Relaxation rate of a birth–death process with stimulated and spontaneous emission

A count n = 0, 1, 2, … rises by one at rate b(n) = n(n − 1) + (n + 1) (pairwise autocatalysis + stimulated and spontaneous emission) and falls by one at rate d(n) = 0.05n(n − 1)(n − 2) + 2 min(n, 3) (three-body loss + service). Bound the generator's gap Δ, with no cut-off on n.

Bounds are rounded outwards (lower ones down, upper ones up), and the constant B in Hardy's inequality is rounded up. Percentages come from the printed bounds.

For any observable f, the differences f(n+1) − f(n) decay under a tridiagonal matrix whose row n is −d(n), a(n) = b(n) + d(n+1), −b(n+1). Constants drop out, so its lowest level is Δ. A positive trial vector with successive ratios v(n) gives Chen's Barta-type bound Δ ≥ inf κ(n), κ = a(n) − d(n)/v(n−1) − b(n+1)v(n).
With v = 1, κ = 0.15n² − 2.15n − 1 for n ≥ 3, and runs 1, −1, −2.7, −6.1, −7.2, −8, −8.5, −8.7, −8.6, −8.2, …. Its least value is at n = 7, and gives no bound.

From π(n+1)/π(n) = b(n)/d(n+1), the equilibrium π runs 0.00019, 0.000093, 0.000047, 0.000037, 0.000052, 0.000097, 0.00021, 0.00047, 0.0010, 0.0022, 0.0042, 0.0077, 0.013, 0.021, 0.030, 0.042, 0.054, 0.067, 0.077, 0.084, 0.088, 0.087, …, with median 21 and peaks at 0 and 20. Hardy's inequality gives Δ ≥ 1/(4B), where B is the largest product of a tail's probability and the resistance Σ1/(πb) between it and the median. From the unrounded π, the largest on each side are 0.0002804 × 14058 for n ≤ 1 and 0.2007 × 0.1037 for n ≥ 25. So Δ ≥ 1/(4 × 3.95) ≥ 0.0632.

To force κ ≥ x, take p(n) = b(n+1)v(n) from the pivots p(n) = a(n) − x − b(n)d(n)/p(n−1):
n | b | d | a | p at x = 0.202, rounded down | at 0.203, up
0 | 1 | 0 | 3 | 2.798 | 2.797
1 | 2 | 2 | 6 | 4.3684 | 4.3669
2 | 5 | 4 | 11.3 | 6.5196 | 6.5171
3 | 10 | 6.3 | 17.2 | 7.3348 | 7.3302
4 | 17 | 7.2 | 26 | 9.1104 | 9.099
5 | 26 | 9 | 38 | 12.113 | 12.08
6 | 37 | 12 | 53.5 | 16.643 | 16.543
7 | 50 | 16.5 | 72.8 | 23.027 | 22.727
8 | 65 | 22.8 | 96.2 | 31.638 | 30.789
9 | 82 | 31.2 | 124 | 42.933 | 40.703
10 | 101 | 42 | 156.5 | 57.492 | 52.079
11 | 122 | 55.5 | 194 | 76.025 | 63.783
12 | 145 | 72 | 236.8 | 99.274 | 72.918
13 | 170 | 91.8 | 285.2 | 127.79 | 70.976
14 | 197 | 115.2 | 339.5 | 161.7 | 19.55
15 | 226 | 142.5 | 400 | 200.63 | −1247.5
16 | 257 | 174 | 467 | 243.91 | –
17 | 290 | 210 | 540.8 | 290.91 | –
18 | 325 | 250.8 | 621.7 | 341.3 | –
19 | 362 | 296.7 | 710 | 395.1 | –
20 | 401 | 348 | 806 | 452.6 | –
21 | 442 | 405 | 910 | – | –
As p(20) ≥ b(21), continue with v = 1. Then κ(21 + j) − 0.202 ≥ 0.15j² + 4.15j + 19.798 ≥ 0, so Δ ≥ 0.202. The pivot −1247.5 shows that a finite block has a level at or below 0.203, so Δ ≤ 0.203.

The same two tests, with x optimized:
pivots kept | tail v | Δ ≥ | Δ ≤ | width over the best upper bound | seconds
4 | 1 | none | 0.954 | – | 0.04
9 | 1 | none | 0.221 | – | 0.04
13 | 1 | none | 0.2040 | – | 0.04
17 | 1 | none | 0.20269 | – | 0.04
21 | 1 | 0.20218 | 0.202500 | 0.16% | 0.05
26 | 1 | 0.202431 | 0.202452 | 0.010% | 0.05
30 | 1 | 0.202441 | 0.202444 | 0.0015% | 0.05

So 0.202441 ≤ Δ ≤ 0.202444, a width of 0.0015% of the upper bound. Hardy reaches 31% of that bound. The test function n has ⟨b⟩/Var n ≈ 452/20.9, about 107 times that bound (uncertified).